Error bounds on the dipole moment μ_z of quartet VH⁺

VH⁺ has a bond of 1.64 Å, with z pointing from V to H. Ĥ is the Coulomb Hamiltonian of 5 electrons (18 more are frozen) in 7 orbitals: 6σ² 1δ¹ 3π² of Hartree–Fock (ROHF) in def2-TZVP, and the 3 virtual combinations closest to the MINAO space. Its rounded integrals define a finite-basis problem, not the continuum one. Energies are in mEh, with totals counted from E(ROHF) = −943.201 Eh. The spin-averaged Fock levels are 6σ −603 (69% on H), 1δ −355/−42, 3π −345 (100% on V), 7σ −176 (93% on V) and 8σ 26 (77% on V). Percentages are uncertified weights of orbitals on atoms and, below, of vectors in excitations i → a of the ROHF determinant (only the largest are listed).

ψ is the lowest of 60 ⁴A₂ states (in C₂v), and A is the dipole moment μ_z, Σqz over all charges q, about the centre of nuclear charge (in D). Operators are projected on these states. Atomic orbitals are the valence MINAO functions, projected on the active orbitals and Löwdin-orthogonalized. Enclose ⟨A⟩ in ψ from the means E, a and standard deviations σ, Δ of Ĥ, A in trial states φ: Ritz vectors in the Hartree–Fock determinant's Krylov spaces. A sharp floor under the second level may be used. Bounds are rounded outwards. Widths are taken from the printed bounds; other table entries, intermediate steps and diagnostics use unrounded values.

As an exception, ratios quoted in the text come from the printed numbers. Bounds on sin θ are rounded up, and the worst-case cos θ down.

The one-electron matrix of A has the rounded eigenvalues −7.14, 0.31, 0.33, 0.35, 0.41 (×2), 1.79, and the frozen electrons add 6.10. Filling the unrounded ones from either end with 4 up spins and 1 down spin gives A₋ = −7.2 ≤ A ≤ A₊ = 10.9. Shell by shell, ROHF gives 6.101 (frozen electrons) − 2×5.803 (6σ) + 0.348 (1δ) + 2×0.407 (3π) ≈ −4.34. The determinant's Δ² = 2×2.82² (6σ → 8σ) + 2×1.39² (6σ → 7σ) ≈ 4.45², and its σ² = 87.3² is 66% 6σ² → 8σ², 17% 6σ² → 7σ 8σ and 12% 6σ² → 7σ². The second ⁴A₂ level (42% 3π² → 1δ 8σ), rounded down, is β = 20. A verified Cholesky factorization of Ĥ − β plus a rank-one term proves that only ψ lies below it (this step needs the whole matrix, and is not timed below).

Write ψ = φ cos θ + χ sin θ, with χ ⊥ φ. Any admixture of levels above β adds to the spread of φ's energy, so (Temple, Eckart) tan θ ≤ σ/(β − E), which for Krylov 2 is 25.78/(20 + 9.4): at worst, sin θ = 0.6594 and cos θ = 0.7517. If B ⪰ 0 has mean b in φ, Cauchy–Schwarz gives ⟨B⟩ ≥ ⟨ψ|B|φ⟩²/b ≥ (b cos θ − Δ sin θ)²/b for a positive bracket (Weinhold). Here a = −4.21 and Δ = 4.168. For B = A + 7.2 the bracket is 2.99×0.7517 − 4.168×0.6594 = −0.50, which adds nothing to A₋. For B = 10.9 − A the bracket is 15.11×0.7517 − 4.168×0.6594 = 8.61, so ⟨A⟩ ≤ 10.9 − 8.61²/15.11 ≈ 6.0.

The same steps for each trial state, with the milliseconds taken to find it, give:
φ | dimension | ms | E | σ | a | Δ | sin θ ≤ | lower | upper
ROHF | 1 | <0.1 | 0.0 | 87.3 | −4.34 | 4.45 | 0.975 | A₋ | A₊
Krylov 2 | 2 | 0.2 | −9.4 | 25.8 | −4.21 | 4.17 | 0.660 | A₋ | 6.0
Krylov 4 | 4 | 0.3 | −11.0 | 3.02 | −3.78 | 4.34 | 0.0969 | −4.6 | −2.8
Krylov 6 | 6 | 0.4 | −11.0 | 0.972 | −3.82 | 4.32 | 0.0313 | −4.09 | −3.53
Krylov 8 | 8 | 0.4 | −11.0 | 0.0851 | −3.815 | 4.32 | 0.00275 | −3.840 | −3.791

The ROHF value, −4.3426, is first excluded by Krylov 6, and Krylov 8 proves that correlation in this space raises ⟨A⟩ by 0.502 to 0.552 D. ⟨A⟩ is negative, as Krylov 4 is the first to prove. The width at Krylov 8 is 9.3% of 0.528, the distance from ROHF's −4.343 to the uncertified true −3.815.

Diagonalization (uncertified) gives E₀ = −11.04 and ⟨A⟩ = −3.8153, and locates the slack. For some of the trial states, the table compares the bound on sin θ that an exact E₀ would allow with the true value, and then shows what the error χ is made of and how much it changes ⟨A⟩:
φ | E − E₀ | Eckart's √((E − E₀)/(β − E₀)) | true sin θ | χ | unsigned cosine of χ and (A − a)φ | linear term, sin 2θ ⟨χ, Aφ⟩ | ⟨A⟩ − a
Krylov 2 | 1.6 | 0.24 | 0.074 | 90% singles | 0.59 | 0.36 | 0.39
Krylov 4 | 0.037 | 0.035 | 0.014 | 92% singles | 0.29 | −0.036 | −0.035
Krylov 6 | 0.0035 | 0.011 | 0.0044 | 91% singles | 0.15 | 0.0057 | 0.0058
Krylov 8 | 1.3×10⁻⁵ | 0.00066 | 0.00018 | 41% doubles | 0.022 | 3.4×10⁻⁵ | 3.5×10⁻⁵

At Krylov 4, the bound on sin θ is 6.9 times the truth: it allows for an error only 31.0 above E₀, while the root-mean-square excitation is 211.

With Krylov 8's sin θ ≤ 0.00275, other observables are bounded too:
observable | range | ROHF | a | Δ | lower | upper
mean square charge of V, (n − 5)², where n counts the electrons in its valence atomic orbitals | [0, 4] | 2.358 | 2.120 | 1.54 | 2.111 | 2.129
V–H spin correlation, the scalar product of the valence spins on the two atoms | [−1.5, 0.5] | −0.3177 | −0.4907 | 0.810 | −0.4952 | −0.4862

Varying V–H, with new orbitals, Krylov 8 gives:
V–H | β − E | σ | sin θ ≤ | range | a | Δ | lower | upper
1.40 Å | 39 | 0.0552 | 0.00143 | [−6.6, 10.6] | −3.256 | 4.06 | −3.268 | −3.244
1.64 Å | 31 | 0.0851 | 0.00275 | [−7.2, 10.9] | −3.815 | 4.32 | −3.840 | −3.791
1.80 Å | 27 | 0.184 | 0.00679 | [−7.8, 11] | −4.00 | 4.56 | −4.07 | −3.93
2.00 Å | 24 | 0.390 | 0.0164 | [−8.5, 11] | −4.05 | 4.90 | −4.21 | −3.88

So ⟨A⟩ falls at each step up to 1.80 Å.